Relaxation rate of a facilitated spin chain

In equilibrium the sites of an infinite chain independently hold 0 or 1, with probabilities 1/5 and 4/5. Site i is redrawn at rate 1 if at least one of the sets {i − 1, i + 1}, {i + 1, i + 2}, {i + 1, i + 3} and {i − 1, i + 2, i + 3} holds only 1's, and is frozen otherwise. Bound the generator's gap Δ.

All bounds are rounded outwards (lower ones down, upper ones up). The percentage width comes from the printed bounds, as does the percentage after “at least”, which is rounded down.

Minus the generator is H = Σhᵢ, where hᵢ = g(1 − average over site i), and the rate g depends on the context, which is written with a dot for that site. A site with 111 on its right is always mobile, so that string can spread to free any site, and only constants are invariant.

On 2 free sites (in parentheses) between fixed ones, the nonzero blocks of H are
0(00,01,10,11)101 (and 3 more with this spectrum): [[4,−4,0,0], [−1,5,0,−4], [0,0,4,−4], [0,−1,−1,2]]/5, characteristic polynomial x(x − 1)(5x² − 10x + 4), eigenvalues 0, (5 − √5)/5, 1, (5 + √5)/5
0(01,11)010 (and 3 more with this spectrum): [[4,−4], [−1,1]]/5, eigenvalues 0, 1
0(01,10,11)011 (and 3 more with this spectrum): [[4,0,−4], [0,4,−4], [−1,−1,2]]/5, eigenvalues 0, 4/5, 6/5
1(00,01,10,11)110 (and 1 more with this spectrum): [[8,−4,−4,0], [−1,5,0,−4], [−1,0,5,−4], [0,−1,−1,2]]/5, eigenvalues 0, 1 (×2), 2

On 3 free sites, the slowest blocks of H are
0(000,001,010,011,100,101,110,111)101: [[4,−4,0,0,0,0,0,0], [−1,5,0,−4,0,0,0,0], [0,0,8,−4,0,0,−4,0], [0,−1,−1,6,0,0,0,−4], [0,0,0,0,4,−4,0,0], [0,0,0,0,−1,5,0,−4], [0,0,−1,0,0,0,5,−4], [0,0,0,−1,0,−1,−1,3]]/5, characteristic polynomial x(x − 1)²(5x² − 10x + 4)(25x³ − 100x² + 115x − 32), eigenvalues 0, 0.409, (5 − √5)/5, 1 (×2), (5 + √5)/5, …
0(000,001,010,011,100,101,110,111)110 (and 1 more with this spectrum): [[4,−4,0,0,0,0,0,0], [−1,5,0,−4,0,0,0,0], [0,0,8,−4,0,0,−4,0], [0,−1,−1,6,0,0,0,−4], [0,0,0,0,8,−4,−4,0], [0,0,0,0,−1,5,0,−4], [0,0,−1,0,−1,0,6,−4], [0,0,0,−1,0,−1,−1,3]]/5, characteristic polynomial x(x − 1)(625x⁶ − 5000x⁵ + 15975x⁴ − 25940x³ + 22400x² − 9640x + 1584), eigenvalues 0, 0.420, 0.852, 1, 1.14, …

A short certificate, checked exactly, is M = 0.1{h₁,h₂} + 0.18{h₂,h₃} + 0.72{h₃,h₄} + 0.45{h₁,h₃} + 0.55{h₂,h₄} + {h₁,h₄} + ΣᵢΣ_P aᵢ(P) Pᵢ ≥ 0, where h = ΣP, with one projector P for each context:
context | a₁, a₂, a₃, a₄ | 1 − Σa
0·101 | 0.65, −0.3, 0.1, 0.41 | 0.14
0·110 | 0.1, 0.15, 0.3, 0.31 | 0.14
0·111 | 0, 0.2, 0.35, 0.31 | 0.14
1·011 | 0.75, 0.35, −0.7, 0.46 | 0.14
1·100 | 0.01, 0.75, 0.01, 0.09 | 0.14
1·101 | 0.3, 0.2, 0.05, 0.31 | 0.14
1·110 | 0.01, 0.2, 0.3, 0.35 | 0.14
1·111 | 0, 0, 0.4, 0.46 | 0.14
The anticommutators have total weight 1 at each distance up to 3, as in H², and farther terms commute and have products ≥ 0. So the translates of M add up to at most H² − 0.14H, and Δ ≥ 0.14.

Upper bounds. A test function Σₓe^(ikx)uₓ gives Δ ≤ f/S, its Dirichlet form over its variance, per site. Below, [w] is 1 where the string w occurs and 0 elsewhere. For u = [000000] at k = 0, f sums probability × rate × |change|² over one direction of each move that contributes: 00000(1→0)101 0.000032768 × 1/5 × 1; 00000(1→0)11 64/390625 × 1/5 × 1. S is the Fourier sum of the covariances at all distances, and both come from unrounded values. The best few distinct bounds from each length of string, with k the best multiple of π/2 or π/3 for each u:
u | mean | covariance at distance 0, 1, … | k | S | f | Δ ≤
[0] | 1/5 | 4/25 | 0 | 4/25 | 448/3125 | 112/125
[00] | 1/25 | 24/625, 4/625 | 0 | 32/625 | 128/3125 | 4/5
[10] | 4/25 | 84/625, −16/625 | π | 116/625 | 2624/15625 | 656/725
[000] | 1/125 | 124/15625, 24/15625, 4/15625 | 0 | 36/3125 | 384/78125 | 32/75
[101] | 16/125 | 0.112, −256/15625, 64/15625 | π | 2384/15625 | 10816/78125 | 676/745
[0000] | 1/625 | 0.00160, 0.000317, 24/390625, 4/390625 | 0 | 928/390625 | 384/390625 | 12/29
[00000] | 1/3125 | 0.000320, 0.0000639, 0.0000127, 2.46×10⁻⁶, … | 0 | 0.0004788 | 0.0001966 | 0.411
[000000] | 1/15625 | 0.0000640, 0.0000128, 2.56×10⁻⁶, 5.08×10⁻⁷, … | 0 | 23424/244140625 | 384/9765625 | 25/61
Optimizing u on 2, 3, 7, 9 sites (2, 4, 64, 256 parameters, 0.3 s) gives Δ ≤ 0.755, 0.400, 0.272, 0.256 at k = 0.

Lower bounds. Let εₘ be the least nonzero level of m consecutive terms with the worst fixed boundary. Terms more than 3 apart commute, so their products are ≥ 0, and ‖h‖ ≤ 1. Squaring the block and adding its translates, as Knabe did, then gives Δ ≥ (mεₘ − 3²)/(m − 3), which no length below makes positive. More flexibly, a semidefinite program makes Σᵢⱼhᵢhⱼ/(m − |i − j|) − γΣhᵢ/m + Y⊗1 − 1⊗Y ≥ 0 on the block, where Y acts on the excited states of m − 1 terms, within each class of strings that they connect. Over all translates Y cancels and only distant products are missing, so H² ≥ γH and Δ ≥ γ.
m | largest matrix | εₘ ≥ | that boundary | unknowns in Y | γ | seconds
4 | 16 | 0.3520 | 0…011 | 255 | 0.202 | 0.1
5 | 32 | 0.3116 | 0…011 | 1123 | 0.215 | 0.6
6 | 64 | 0.2888 | 0…011 | 4711 | 0.219 | 20
7 | 128 | 0.2743 | 0…011 | – | not run | 0.1
8 | 256 | 0.2642 | 0…011 | – | not run | 0.5

What mattered at m = 5. Each version of that inequality is limited by a worst block state (uncertified), whose products at distance 0, 1, … add up to about the best γ, in units of its energy. With Y = 0 it has 3, 27, 17, 13, 40% of its energy on successive terms, whereas Y forces equal shares.
version | % of its energy in the leading contexts | products by distance | γ
Y = 0 | 1·011: 60, 0·110: 17, 0·101: 14, 1·111: 4, the rest: 5 | 1.000, 0.130, −0.548, −0.588, 0.002 | none
no products beyond distance 3 | 0·111: 67, 0·110: 17, 0·101: 12, 1·011: 3, the rest: 1 | 1.000, −0.639, −0.094, −0.062 | 0.205
full | 0·111: 69, 0·110: 16, 0·101: 12, 1·011: 2, the rest: 1 | 1.000, −0.681, −0.059, −0.049, 0.004 | 0.215

So 0.219 ≤ Δ ≤ 0.256, a width of 14% of the upper bound. The level ε₈ exceeds Δ by at least 3.2%.